Consistent marginals for a spin-(½, ½, 1) Heisenberg strip with three sites, one square and three pentagons per cell

Each cell n ∈ ℤ has spins aₙ, bₙ and cₙ of lengths ½, ½ and 1 (ħ = 1), and

H = Σₙ [2 (aₙ·cₙ + cₙ·bₙ₊₁) + aₙ·aₙ₊₁ + bₙ·bₙ₊₁ + bₙ·aₙ₊₁].

Bound the ground-state energy per cell, e, by requiring a cluster's density matrix to look translation invariant.

Gaps and percentages come from the printed, rounded numbers, unless stated otherwise.

On the consecutive sites b₁, c₁, a₂, b₂, c₂, a₃ (written b₁…a₃), sharing each term equally among its copies gives

K = 2 (a₂·c₂ + c₁·b₂) + a₂·a₃ + b₁·b₂ + (1/2) (b₁·a₂ + b₂·a₃),

whose translates add up to H. The lowest sectors of K begin at −4.122 for total spin 0 (6 multiplets), −4.258 for 1 (13) and −4.4721 for 2 (11). So e ≥ −4.473 (bounds are verified and rounded outwards). Averaged over translations, the true state has the same reduced density matrix (marginal) on b₁c₁a₂ and b₂c₂a₃, and minimizing ⟨K⟩ under that condition raises the bound to −4.260. To see what matters, each row below requires one more operator to have the same mean on all its copies in the cluster. Each was picked for its gain and simplicity, from up to 13 tried at that step.

operator | copies' means in the previous optimal density matrix | e ≥ | part of the full gain so far
bₙ·cₙ | 0.46, −0.22 | −4.299 | 82%
cₙ·aₙ₊₁ | 0.04, 0.42 | −4.260 | 100%

The multipliers of these conditions add terms that cancel between translates. Rounded, they give the certificate

K′ = 2 a₂·c₂ + 2 c₁·b₂ + a₂·a₃ + b₁·b₂ + 0.5 b₁·a₂ + 0.5 b₂·a₃ + 0.2 b₁·c₁ − 0.2 b₂·c₂ − 0.2 c₁·a₂ + 0.2 c₂·a₃.

The lowest sectors of K′ begin at −4.158 for total spin 0, −4.274 for 1 and −4.223 for 2. So e ≥ −4.274. The last row's −4.260 uses the multipliers before rounding, in a separate certificate.

On a₁…a₃, equal shares give −4.308, and equal marginals on a₁…a₂ and a₂…a₃ give −4.181.

operator | copies' means in the previous optimal density matrix | e ≥ | part of the full gain so far | lost if only this row is dropped (from unrounded values)
cₙ·aₙ₊₁ | −0.03, 0.45 | −4.235 | 57% | 7%
{aₙ·cₙ, cₙ·bₙ} (anticommutator) | −0.42, 0.01 | −4.197 | 87% | 29%
bₙ·aₙ₊₁ | −0.21, −0.10 | −4.184 | 98% | 8%
aₙ·bₙ | −0.027, −0.047 | −4.183 | 98% | 0.7%

Rounded, the multipliers of these conditions give

K″ = a₁·c₁ + a₂·c₂ + 2 c₁·b₂ + 0.5 a₁·a₂ + 0.5 a₂·a₃ + b₁·b₂ + 0.3 b₁·a₂ + 0.7 b₂·a₃ − 0.05 c₁·a₂ + 0.05 c₂·a₃ − 0.25 {a₁·c₁, c₁·b₁} + 0.25 {a₂·c₂, c₂·b₂} + 0.1 a₁·b₁ − 0.1 a₂·b₂.

The lowest sectors of K″ begin at −4.168 for total spin ½, −4.188 for 3/2 and −3.180 for 5/2. So e ≥ −4.188. The last row's −4.183 uses the multipliers before rounding, and the full −4.181 uses all the conditions, in separate certificates.

Matrix-product states of bond dimension χ give e ≤ −3.153 (χ = 2), −4.050 (χ = 4), −4.118 (χ = 8), −4.122 (χ = 16) and −4.123 (χ = 32). The best product state found has −2.418, so the correlation energy is about 1.705. The table's three lower bounds impose no condition, equal means for the terms of H, and equal marginals. The gap from the third to −4.123 is given relative to the correlation energy.

best cluster tried of each length | states | no condition | terms of H | marginals | gap | time
a₁…b₂ | 48 | −4.800 | −4.800 | −4.800 | 40% | 0.5 s
b₁…a₃ | 144 | −4.473 | −4.473 | −4.260 | 8.0% | 0.1 s
a₁…a₃ | 288 | −4.308 | −4.259 | −4.181 | 3.4% | 0.2 s
b₁…c₃ | 864 | −4.299 | −4.244 | −4.178 | 3.2% | 0.3 s
a₁…c₃ | 1728 | −4.239 | −4.180 | −4.178 | 3.2% | 0.5 s
c₁…c₄ | 5184 | −4.187 | −4.159 | −4.134 | 0.65% | 6 s

Hence −4.134 ≤ e ≤ −4.123. The lower bound comes from the marginals on c₁…c₄, by a separate certificate that is not printed. On c₁…c₄, operators outside H close 69% of the gap left at −4.159.

uncertified mean | optimum on 6 spins | on 10 | trial state
aₙ·cₙ | −0.961 | −0.968 | −0.971
cₙ·bₙ₊₁ | −0.961 | −0.968 | −0.971
aₙ·aₙ₊₁ | −0.154 | −0.092 | −0.086
bₙ·bₙ₊₁ | −0.154 | −0.092 | −0.086
bₙ·aₙ₊₁ | −0.106 | −0.076 | −0.067
bₙ·cₙ | 0.196 | 0.130 | 0.124
cₙ·aₙ₊₁ | 0.196 | 0.130 | 0.124

The optimum has entropy 2.60 bits on b₁…a₃ but 3.40 on b₁c₁a₂, a drop that no translation-invariant state can have. On c₁…c₄ the drop is 0.46 bits.

With coefficient g on O = aₙ·aₙ₊₁ + bₙ·bₙ₊₁ + bₙ·aₙ₊₁, equal marginals within a₁…c₃ and freshly optimized trial states with χ ≤ 16 give:

g | e ≥ | e ≤ | product state | gap | ⟨O⟩ at the optimum | in the trial state
0.25 | −4.0125 | −4.0080 | −2.0966 | 0.24% | −0.098 | −0.064
0.5 | −4.049 | −4.031 | −2.199 | 0.98% | −0.185 | −0.125
1 | −4.178 | −4.122 | −2.418 | 3.3% | −0.325 | −0.237
1.5 | −4.367 | −4.266 | −2.656 | 6.3% | −0.427 | −0.335
2 | −4.601 | −4.456 | −2.909 | 9.4% | −0.506 | −0.423